Onsager's lower bound for Au³⁵⁺

Au³⁵⁺ (ruthenium-like gold) has 44 electrons and a fixed nucleus, with H = Σᵢ(−½∇ᵢ² − 79/rᵢ) + W (continuum, nonrelativistic, atomic units), where W sums 1/rᵢⱼ over 946 pairs. Bound its lowest energy E by replacing W with a one-electron potential.

Bounds are rounded outwards (lower ones down, upper ones up). Gaps and percentages come from the printed numbers.

The Hartree–Fock determinant [Kr] 4d⁸ ³F gives E ≤ −17184. Its repulsion, 4097, is a spherical Hartree energy of 4379 less X = 282 for exchange and self-interaction. Dropping W leaves hydrogenic shells with 2, 8, 18 and 16 electrons, so E ≥ −79²(2/2 + 8/8 + 18/18 + 16/32) ≥ −21844.

Smear each electron into a unit cloud ∝ exp(−|x − xᵢ|²/s²). By Newton's theorem two clouds repel by at most 1/rᵢⱼ, and the 44 clouds minus any screening charge σ have positive Coulomb energy, a square that we drop. If σ is a sum of Gaussians with charges q and radii a,

W ≥ Σᵢu(rᵢ) − D,  u(r) = Σq erf(r/√(a² + s²))/r − 1/(√(2π)s),  D = ΣΣqq′/√(π(a² + a′²)).

The electrons are now independent, so E is at least the sum of the 44 lowest levels of −½∇² − 79/r + u, less D. One Gaussian, with q = 38.3, a = 0.15 and s = 0.046, makes u = 38.3 erf(r/√0.024616)/r − 1/(0.046√(2π)) and D = 38.3²/(0.15√(2π)) ≤ 3901.37. Sturm counts bound the levels from below, per electron: 1s² −2855.50, 2s² −536.05, 2p⁶ −529.96, 3s² −165.99, 3p⁶ −158.75, 3d¹⁰ −142.08, 4s² −82.89, 4p⁶ −79.58, 4d⁸ −72.66, so E ≥ −13892.68 − 3901.37 ≥ −17795.

Mean radii run from 0.019 to 0.41, so let each electron take, at each r, the allowed s that makes u largest. Each row refits the parameters (the first four rows start from the later ones), and its gap is measured from −17184.

Gaussians in σ | total charge | allowed widths | E ≥ | gap | gap/X | seconds
1 | 38.3 | 0.046 | −17795 | 611 | 2.17 | 0.7
3 | 44.2 | 0.04 | −17654 | 470 | 1.67 | 0.6
4 | 44.1 | 0.025, 0.071 | −17522 | 338 | 1.20 | 0.8
4 | 44.19 | 0.021, 0.047, 0.11 | −17485 | 301 | 1.07 | 0.8
1 | 35.9 | all | −17669 | 485 | 1.72 | 0.4
2 | 42.4 | all | −17474 | 290 | 1.03 | 0.6
3 | 43.7 | all | −17453 | 269 | 0.954 | 1
4 | 43.9 | all | −17451 | 267 | 0.947 | 2

Of the first row's gap, more Gaussians alone remove 23%, free widths alone 21%, and both 56%.

With the single width 0.04, (q, a) = (5.3, 0.051), (16.8, 0.12), (22.1, 0.33) gives D ≤ 4107.95 and, per electron, the lower bounds 1s² −2818.17, 2s² −521.78, 2p⁶ −510.48, 3s² −165.35, 3p⁶ −157.98, 3d¹⁰ −141.57, 4s² −75.64, 4p⁶ −72.27, 4d⁸ −65.47, so E ≥ −13545.72 − 4107.95 ≥ −17654.

The last row's (q, a) = (1.6, 0.018), (5.6, 0.051), (16.1, 0.13), (20.6, 0.34) gives D ≤ 4248.34 (the unrounded sum of self-energies near 56.7, 245, 795, 498 and cross terms near 187, 221, 109, 729, 379, 1028). At a few radii, with one term for each Gaussian and the smeared electron's self-energy last, adding the terms as rounded:

r | best s | u(r) | screened charge 79 − ru
0.01 | 0.013 | 76 + 119 + 139 + 68 − 31 = 371 | 75.3
0.02 | 0.015 | 62 + 113 + 138 + 68 − 27 = 354 | 71.9
0.05 | 0.024 | 31.4 + 88.5 + 131.1 + 67.7 − 16.6 = 302.1 | 63.9
0.1 | 0.039 | 16.0 + 54.5 + 113.1 + 66.0 − 10.2 = 239.4 | 55.1
0.2 | 0.067 | 8.0 + 28.0 + 76.2 + 60.3 − 6.0 = 166.5 | 45.7
0.5 | 0.17 | 3.20 + 11.20 + 32.17 + 38.61 − 2.35 = 82.83 | 37.6
1 | 0.41 | 1.60 + 5.60 + 16.08 + 20.44 − 0.97 = 42.75 | 36.3

Its lowest levels, beside those of the bare nucleus:

subshell | electrons | −79²/2n² | level ≥ | running sum
1s | 2 | −3121 | −2765.12 | −5530.24
2s | 2 | −780 | −511.56 | −6553.36
2p | 6 | −780 | −495.51 | −9526.42
3s | 2 | −347 | −162.01 | −9850.44
3p | 6 | −347 | −154.32 | −10776.36
3d | 10 | −347 | −139.68 | −12173.16
4s | 2 | −195 | −70.48 | −12314.12
4p | 6 | −195 | −67.03 | −12716.30
4d | 8 | −195 | −60.68 | −13201.74

So E ≥ −13201.74 − 4248.34 ≥ −17451, and the gap of 267 is 1.6% of the upper bound's size and 6.5% of the repulsion. Deleting each Gaussian in turn, without refitting, costs 54, 284, 914 and 522.

Evaluating each step in the determinant splits the gap (uncertified):

source | first row | last row
smearing | 272.5 | 117.3
square: clouds about their spherical mean | 198.6 | 146.7
square: that mean minus σ | 124.6 | 0.3
the rest: orbital relaxation, mesh and rounding | 15.3 | 2.7

The hole energy, u minus the potential of σ, stands in for exchange. Per electron:

orbital | ⟨r⟩ | s there | exchange | hole energy | ratio
1s | 0.019 | 0.015 | −27.7 | −42.2 | 1.5
2s | 0.081 | 0.033 | −11.4 | −19.8 | 1.7
2p | 0.068 | 0.030 | −11.4 | −22.0 | 1.9
3s | 0.20 | 0.067 | −5.57 | −10.1 | 1.8
3p | 0.19 | 0.064 | −5.43 | −10.7 | 2.0
3d | 0.17 | 0.058 | −5.25 | −11.4 | 2.2
4s | 0.41 | 0.14 | −2.79 | −5.25 | 1.9
4p | 0.41 | 0.14 | −2.59 | −5.35 | 2.1
4d | 0.40 | 0.13 | −2.34 | −5.40 | 2.3

Summed over the determinant's electrons, hole energies overshoot exchange by 29, 80, 102 and 46 in shells n = 1, 2, 3 and 4. The gap is 4.5 times the 4d orbital's binding energy, 58.8, far too coarse for ionization energies.